Ground-state bootstrap of a loop of four Josephson junctions

Superconducting islands 1, 2 and 3 and the ground, 0, are joined by the junctions 1–2, 1–3 (area 0.75), 2–0 and 3–0. A junction of the default area, 1, has capacitance C and Josephson energy 10, in units of e²/2C. A further capacitance 2C joins 1–2. H = 4nᵀc⁻¹n + V, where c is the capacitance matrix in units of C, nⱼ = −i ∂/∂φⱼ counts Cooper pairs, with no cut-off, and
  V = −10 cos φ₂ − 10 cos φ₃ − 7.5 cos(φ₁ − φ₃) − 10 cos(φ₁ − φ₂).
Bound the ground energy E₀ on both sides.

Bounds, including derived ones, are rounded outwards (lower ones down, upper ones up). Gaps and growth factors come from the printed numbers.

Here c = [3.75, −3, −0.75; −3, 4, 0; −0.75, 0, 1.75], so the charging energy is (112n₁² + 168n₁n₂ + 96n₁n₃ + 96n₂² + 72n₂n₃ + 96n₃²)/33. The ground state is invariant under (φ₁, φ₂, φ₃) → (−φ₁, −φ₂, −φ₃). For an angle θ, write i[H, θ] = 2κm with [θ, m] = i, and V′ = i[m, V]. The stationarity of m sin tθ is the recursion 2κt⟨m cos tθ m⟩ = ⟨V′ sin tθ⟩ − ½κt³⟨cos tθ⟩. For instance, at t = 1:
  θ = φ₁ − φ₃: κ = 112/33, m = (4n₁ + 3n₂ − 3n₃)/7, V′ = (60 sin φ₂ − 60 sin φ₃ + 105 sin(φ₁ − φ₃) + 20 sin(φ₁ − φ₂))/14
    ⟨m cos θ m⟩ = (3465 + 1980⟨cos φ₁⟩ − 1568⟨cos(φ₁ − φ₃)⟩ + 660⟨cos(φ₂ − φ₃)⟩ − 1980⟨cos(φ₁ + φ₂ − φ₃)⟩ − 1980⟨cos(φ₁ − 2φ₃)⟩ + 1980⟨cos(φ₁ − φ₂ − φ₃)⟩ − 3465⟨cos(2φ₁ − 2φ₃)⟩ − 660⟨cos(2φ₁ − φ₂ − φ₃)⟩)/6272
  θ = φ₁ − φ₂: κ = 40/33, m = 0.7n₁ − 0.3n₂ + 0.3n₃, V′ = −3 sin φ₂ + 3 sin φ₃ + 3 sin(φ₁ − φ₃) + 10 sin(φ₁ − φ₂)
    ⟨m cos θ m⟩ = (330 + 99⟨cos φ₁⟩ − 40⟨cos(φ₁ − φ₂)⟩ + 99⟨cos(φ₂ − φ₃)⟩ − 99⟨cos(φ₁ − φ₂ + φ₃)⟩ + 99⟨cos(φ₁ − φ₂ − φ₃)⟩ − 99⟨cos(φ₁ − 2φ₂)⟩ − 99⟨cos(2φ₁ − φ₂ − φ₃)⟩ − 330⟨cos(2φ₁ − 2φ₂)⟩)/160

For a real periodic F, H is the local energy ε = (H exp F)/exp F plus a positive form in the operators ∂ⱼ − ∂ⱼF. Take
  F = cos φ₂ + cos φ₃ + 0.8 cos(φ₁ − φ₃) + 1.8 cos(φ₁ − φ₂)
  ∂₁F = −0.8 sin(φ₁ − φ₃) − 1.8 sin(φ₁ − φ₂)
  ∂₂F = −sin φ₂ + 1.8 sin(φ₁ − φ₂)
  ∂₃F = −sin φ₃ + 0.8 sin(φ₁ − φ₃)
  ε = (−9832 − 3000 cos φ₁ − 11700 cos φ₂ − 11700 cos φ₃ − 7895 cos(φ₁ − φ₃) − 12900 cos(φ₁ − φ₂) + 2400 cos 2φ₂ + 1800 cos(φ₂ + φ₃) − 2952 cos(φ₂ − φ₃) + 2400 cos 2φ₃ + 1920 cos(φ₁ + φ₂ − φ₃) + 1920 cos(φ₁ − 2φ₃) + 1080 cos(φ₁ − φ₂ + φ₃) − 3000 cos(φ₁ − φ₂ − φ₃) + 1080 cos(φ₁ − 2φ₂) + 1792 cos(2φ₁ − 2φ₃) + 1152 cos(2φ₁ − φ₂ − φ₃) + 3240 cos(2φ₁ − 2φ₂))/1650
A sum of squares proves ε ≥ −27.22, so E₀ ≥ −27.22.

At level L, an operator O combines products of up to L of V's exponentials, and of up to L − 1 with one nⱼ. Every state has ⟨O†O⟩ ≥ 0, and the ground state is stationary and has ⟨O†[H, O]⟩ ≥ 0 too. The least and greatest ⟨H⟩ that they allow bound E₀, by exactly checked semidefinite duals. The gap is from the lower bound to the best trial energy, relative to the zero-point energy, E₀ − min V ≈ 11.3.

L | operators | lower, from ⟨O†O⟩ alone | lower | upper | gap | seconds
1 | 12 | −27.06 | −26.93 | none | 0.060 | 0.09
2 | 62 | −26.274 | −26.2544 | −22.95 | 5.4×10⁻⁴ | 6

Trial states give E₀ ≤ −22.61 (a product state) and E₀ ≤ −26.2483 (all |nⱼ| ≤ 9). With constraints left out at level 2:

restriction | lower | distance from the best trial energy grows by
only multiples of one term's angle | −26.259 | ×1.8
⟨O†[H, O]⟩ ≥ 0 only at level 1, stationarity kept | −26.274 | ×4.2
no product of two exponentials | −26.299 | ×8.3
no new operator uses φ₁ − φ₃ | −26.265 | ×2.7
no new operator uses φ₃ | −26.271 | ×3.7

The constraints bound other means too. The last two columns are uncertified.

mean of | certified at level 2, with ⟨H⟩ ≤ the trial energy | an optimum of ⟨O†O⟩ ≥ 0 at level 1 | product state
cos(φ₁ − φ₂) | [0.89037, 0.89103] | 0.89 | 0.71
cos(φ₁ − φ₃) | [0.8041, 0.8056] | 0.81 | 0.71
cos φ₂ | [0.8326, 0.8339] | 0.83 | 0.86
cos φ₃ | [0.8326, 0.8339] | 0.83 | 0.85
n₁² | [1.3018, 1.3076] | 1.13 | 0.67
n₁n₂ | [−0.9322, −0.9279] | −0.79 | 0 within 10⁻⁴
n₃² | [0.8811, 0.8878] | 0.76 | 0.77

O = −sin(φ₁ − φ₂) has zero mean, ⟨O[H, O]⟩ ≤ 0.989 and ⟨O²⟩ ≥ 0.184, so E₁ − E₀ ≤ 5.375 (diagonalization gives 5.240). With a flux phase of π on junction 1–3 instead, level 2 and a trial state put E₀ in [−17.880, −17.834], higher by at least 8.36. The harmonic approximation min V + ½Σω, with min V ≈ −37.5 and ω ≈ 5.61, 8.94, 8.94, gives −25.755, which is provably too high.